Two proposed lower bounds for one electron and charges 2 and 1/2 at R = 2.1

In atomic units and in the continuum, h = −∇²/2 − 2/r₁ − 1/(2r₂), with the centres fixed 2.1 apart. E is its lowest level.
Test these claims.
(a) exp(−2r₁ − r₂/2) has the local energy −17/8 − cos θ, with θ the angle at the electron. Where r₁ = r₂ = 2.1, θ = 60°, and the electron is mostly closer, so E ≥ −17/8 − 1/2.
(b) Each centre binds the electron by at most its own 1s energy, so E ≥ −2 − 1/8.

Final and intermediate bounds are rounded outwards (lower ones down, upper ones up), with their coefficients and those of P rounded in the safe direction. The gap comes from the printed bounds.

1. A bound that holds. Put ξ = (r₁ + r₂)/2.1, η = (r₂ − r₁)/2.1, x = (1 − η)/2 and ψ = (ξ + c)^σ·e^(βη − pξ)P(x), with σ = 5.25/(2p) − 1. Then hψ/ψ + 2p²/2.1² = (GP/P − f)/(2r₁r₂), where y = 1/(ξ + c),
f = σ[2pc + σ + 1 − 2(p(c² − 1) + cσ)y + (σ − 1)(c² − 1)y²] and GP = x(1 − x)(4(p² − β²)P + 4βP′ − P″) + (1 − 2x)((2β − 3.15)P − P′).
By Barta's inequality, P > 0 and GP ≥ P·max f prove that h is at least −2p²/R², with R the distance between the centres. P comes from the power series, and a polynomial is nonnegative on [0, 1] if its coefficients' running sums are.
At p = 2.23, σ = 5.25/4.46 − 1 ≈ 0.17713, and c = 0.96 gives f ≤ 0.967 + 0.002y + 0.012y² ≤ 0.972 for 0 < y ≤ 1/1.96.
With β = 1.6, P = 1 − 0.93x + 0.65x² − 0.11x³ + 0.22x⁴ has GP − 0.972P = 0.008 − 0.00294x + 0.028112x² + 0.013948x³ + 4.616944x⁴ − 2.468972x⁵ − 2.123352x⁶, with running sums 0.008, 0.00506, 0.033172, 0.04712, 4.664064, 2.195092, 0.07174.
So E ≥ −2·2.23²/2.1² ≥ −2.2553.

2. A trial state. Take e^(−2.15ξ)Y with Y = 1 + 1.8η + 2η² + 1.8η³ + 0.8η⁴. The volume element is (ξ² − η²)dξ dη. So for charges Z₁ and Z₂ and a decay rate w in ξ, ⟨h⟩ = 2⟨w²(ξ² − 1) + (1 − η²)Y′²/Y² − R(Z₁ + Z₂)ξ − R(Z₁ − Z₂)η⟩/(R²⟨ξ² − η²⟩), with separate averages over ξ and η. The weight e^(−4.3ξ) on ξ > 1 gives ⟨ξ⟩ = 53/43 and ⟨ξ²⟩ = 2909/1849. Also
Y² = 1 + 3.6η + 7.24η² + 10.8η³ + 12.08η⁴ + 10.08η⁵ + 6.44η⁶ + 2.88η⁷ + 0.64η⁸ and (1 − η²)Y′² = 3.24 + 14.4η + 32.2η² + 40.32η³ + 19.32η⁴ − 20.16η⁵ − 44.52η⁶ − 34.56η⁷ − 10.24η⁸.
The weight Y² has mean 7673/1125 on |η| < 1, and gives ⟨η⟩ = 5760/7673, ⟨η²⟩ ≈ 0.627640 and ⟨(1 − η²)Y′²/Y²⟩ = 11632/7673. So
⟨h⟩ ≈ 2(2.15²·0.57328 + 1.51597 − 5.25·1.23256 − 3.15·0.750684)/(2.1²(1.57328 − 0.627640)), and ⟨h⟩ ≤ −2.2394.

3. The claims.
(a) comes to −2.625. That's true, as E ≥ −2.2553, but the argument fails. Barta's bound needs the least local energy anywhere, however unlikely the place. On the axis beyond either centre θ = 0, which gives −25/8.
(b) comes to −2.125, and is false: the trial state lies at least 0.1144 below it. Each 1s energy uses the whole kinetic energy, and h has it only once.

Result: −2.2553 ≤ E ≤ −2.2394. The gap is 0.71% of the trial state's total binding, 2.2394.